Ising model on the simple cubic lattice: how to share the energy among clusters

The infinite simple cubic lattice consists of the integer points (x, y, z), with metric R² = x² + y² + z². Each site has a spin σ = ±1, and H = Σ J σᵢσⱼ − Σ h σᵢ, counting each pair once, with couplings labelled by symmetry class.

class | R² | example | pairs per site
1 | 1 | (0,0,0) to (1,0,0) | 3
2 | 2 | (0,0,0) to (1,1,0) | 6
3 | 3 | (0,0,0) to (1,1,1) | 4
5 | 5 | (0,0,0) to (2,1,0) | 12

Bound the ground-state energy per site, E₀, for (J₁, J₂, J₃, J₅, h) = (12, 7, 1, 2, 26), (−8, 2, 1, 1, 21) and (4, 3, 1, 1, 23).

With spatial averages M = ⟨σ⟩ and C = ⟨σᵢσⱼ⟩, the energy per site is E = 3J₁C₁ + 6J₂C₂ + 4J₃C₃ + 12J₅C₅ − hM. If a cluster's energy ε averages to E over its symmetry images, then E₀ ≥ min ε. Equal shares divide each coefficient by the number of such terms in the cluster. Optimized shares, from a linear program, move weight between terms that are congruent under the lattice's symmetries. Consistent marginals also allow differences of congruent products that are not in H, which average to zero too. Every bound is checked exactly on all states. The clusters need not be nested, and a site's letter also stands for its value.

sites | cluster | terms in M, C₁, C₂, C₃, C₅ | states up to symmetry
4 | a (−1,0,0), b (1,1,0), c (0,0,1), d (0,1,1) | 4, 1, 2, 2, 1 | 10
8 | a (0,−1,0), b (−1,0,0), c (1,0,0), d (0,1,0), e (0,−1,1), f (−1,0,1), g (1,0,1), k (0,1,1) | 8, 4, 8, 8, 4 | 34
10 | a (0,0,−1), b (1,0,−1), c (0,−1,0), d (1,−1,0), e (0,0,0), f (1,0,0), g (0,1,0), k (1,1,0), l (0,0,1), m (1,0,1) | 10, 13, 16, 8, 4 | 123
12 | a (0,0,−1), b (1,0,−1), c (0,−1,0), d (1,−1,0), e (−1,0,0), f (0,0,0), g (1,0,0), k (2,0,0), l (0,1,0), m (1,1,0), o (0,0,1), p (1,0,1) | 12, 15, 24, 8, 12 | 466
13 | a (−1,0,−1), b (0,0,−1), c (0,1,−1), d (−1,−1,0), e (0,−1,0), f (−1,0,0), g (0,0,0), k (1,0,0), l (0,1,0), m (1,1,0), o (0,−1,1), p (0,0,1), r (1,0,1) | 13, 18, 24, 12, 12 | 828

The 8-site cluster can be checked by hand. The table below lists its states up to symmetry, with their sums of the terms in M, C₁, C₂, C₃, C₅, and their energies.
For (12, 7, 1, 2, 26), equal shares for (M, C₁, C₂, C₃, C₅) are (−13/4, 9, 21/4, 1/2, 6), which gives ε₁ ≥ −98.
For (−8, 2, 1, 1, 21), equal shares are (−21/8, −6, 3/2, 1/2, 3), which gives ε₂ ≥ −36.
For (4, 3, 1, 1, 23), equal shares are (−23/8, 3, 9/4, 1/2, 3), which gives ε₃ ≥ −38.

abcdefgk | sums of its terms | 4ε₁ | 8ε₂ | 8ε₃
++++++++ | 8, 4, 8, 8, 4 | 320 | −136 | 184
+++++++− | 6, 2, 4, 4, 2 | 134 | −110 | 46
++++++−− | 4, 0, 4, 0, 0 | 32 | −36 | −20
+++++−−+ | 4, 0, 0, 0, 0 | −52 | −84 | −92
+++++−−− | 2, −2, 4, −4, −2 | −70 | 38 | −86
++++−−−− | 0, −4, 8, −8, −4 | −88 | 160 | −80
+++−+++− | 4, 4, 0, 0, 0 | 92 | −276 | 4
+++−++−+ | 4, 0, 0, 4, 0 | −44 | −68 | −76
+++−++−− | 2, 2, 0, 0, −2 | −2 | −186 | −46
+++−+−−+ | 2, −2, −4, 4, −2 | −222 | −26 | −198
+++−+−−− | 0, 0, 0, 0, −4 | −96 | −96 | −96
+++−−+++ | 4, 0, 0, 0, 4 | 44 | 12 | 4
+++−−++− | 2, 2, −4, −4, 2 | 2 | −154 | −38
+++−−+−+ | 2, −2, 0, 0, 2 | −50 | 102 | −46
+++−−+−− | 0, 0, 0, −4, 0 | −8 | −16 | −16
+++−−−−+ | 0, −4, 0, 0, 0 | −144 | 192 | −96
+++−−−−− | −2, −2, 4, −4, −2 | −18 | 122 | 6
++−−++−− | 0, 4, 0, 0, −4 | 48 | −288 | 0
++−−+−+− | 0, 0, 0, 0, 0 | 0 | 0 | 0
++−−+−−+ | 0, 0, −4, 0, 0 | −84 | −48 | −72
++−−+−−− | −2, 2, 0, 0, −2 | 50 | −102 | 46
++−−−−++ | 0, −4, 0, 0, 4 | −48 | 288 | 0
++−−−−+− | −2, −2, 0, 0, 2 | 2 | 186 | 46
++−−−−−− | −4, 0, 4, 0, 0 | 136 | 132 | 164
+−−++−−+ | 0, 4, −8, −8, 4 | 56 | −224 | 16
+−−++−−− | −2, 2, −4, −4, 2 | 54 | −70 | 54
+−−+−++− | 0, −4, −8, 8, −4 | −392 | 32 | −304
+−−+−+−− | −2, −2, −4, 4, −2 | −170 | 58 | −106
+−−+−−−− | −4, 0, 0, 0, 0 | 52 | 84 | 92
+−−−+−−− | −4, 4, 0, 0, 0 | 196 | −108 | 188
+−−−−+−− | −4, 0, 0, 4, 0 | 60 | 100 | 108
+−−−−−−+ | −4, 0, 0, 0, 4 | 148 | 180 | 188
+−−−−−−− | −6, 2, 4, 4, 2 | 290 | 142 | 322
−−−−−−−− | −8, 4, 8, 8, 4 | 528 | 200 | 552

For (12, 7, 1, 2, 26), take σ = −1 only where y + z ≡ 0 mod 2 (2-site cell). Its moments (M, C₁, C₂, C₃, C₅) are (0, −1/3, −1/3, 1, −1/3), so E₀ ≤ −30. The table gives a lowest state of each cluster under equal shares, and its lower bounds. Gaps, in brackets, are relative to the ordering energy (a uniformly random configuration’s energy minus this one’s), 30. An entry “same” repeats the bound to its left.

sites | lowest state | equal | optimized | marginals
4 | +−−+ | −98 (227%) | same | same
8 | +−−+−++− | −98 (227%) | same | same
10 | +−−++−−++− | −713/13 (83%) | −63/2 (5.0%) | −30
12 | +−−++−+−−++− | −174/5 (16%) | −30 | same
13 | ++−++−−−++−++ | −36 (20%) | −30 | same

So E₀ = −30. On 10 sites equal shares pick +−−++−−++−, which, averaged over the cluster's symmetries, gives ⟨af⟩ = 0 but ⟨ac⟩ = −1, although these are congruent. On 10 sites optimized shares still allow ++++−−++++ (1/6), +++−+−+−−− (1/6), ++−−++−−−− (1/6), +−−+++−++− (1/12) and +−−++−−++− (5/12), which give ⟨aef⟩ = 1/12 but ⟨abe⟩ = −1/12.

For (−8, 2, 1, 1, 21), take σ = −1 only where z ≡ 0 mod 3 (3-site cell). Its moments are (1/3, 5/9, 1/9, −1/3, 1/9), so E₀ ≤ −19. Gaps, in brackets, are relative to the ordering energy, 19.

sites | lowest state | equal | optimized | marginals
4 | +−++ | −93/2 (145%) | −121/3 (112%) | same
8 | ++−−++−− | −36 (89%) | same | same
10 | ++++++++−− | −1704/65 (38%) | −65/3 (14%) | −103/5 (8.4%)
12 | ++++−++−++++ | −138/5 (45%) | −1139/57 (5.2%) | −115/6 (0.88%)
13 | +++++++−+−−−− | −982/39 (33%) | −1993/103 (1.8%) | −251/13 (1.6%)

So −115/6 ≤ E₀ ≤ −19. On 4 sites equal shares pick +−++, which gives ⟨a⟩ = 0 but ⟨c⟩ = 1. On 10 sites optimized shares still allow ++++++++−− (8/15), ++++−−−−−− (2/15), +++−+−+−+− (4/15) and +−−+−−−++− (1/15), which give ⟨ade⟩ = −1/15 but ⟨abc⟩ = 1/5.

For (4, 3, 1, 1, 23), take σ = −1 only at (0,0,0), (1,1,0), (1,0,1), with periods (2,0,0), (0,2,0), (0,0,2) (8-site cell). Its moments are (1/4, −1/2, 1/2, −1/2, −1/2), so E₀ ≤ −43/4. Gaps, in brackets, are relative to the ordering energy, 43/4.

sites | lowest state | equal | optimized | marginals
4 | +−−+ | −38 (253%) | same | same
8 | +−−+−++− | −38 (253%) | same | same
10 | +−−+++−++− | −1584/65 (127%) | −421/28 (40%) | −57/4 (33%)
12 | ++++−−−−++++ | −217/15 (35%) | −80/7 (6.3%) | −57/5 (6.0%)
13 | ++−++−−−++−++ | −199/13 (42%) | −57/5 (6.0%) | same

So −57/5 ≤ E₀ ≤ −43/4.

The linear programs for the two largest clusters took 0.3 s on 12 sites and 0.5 s on 13 sites.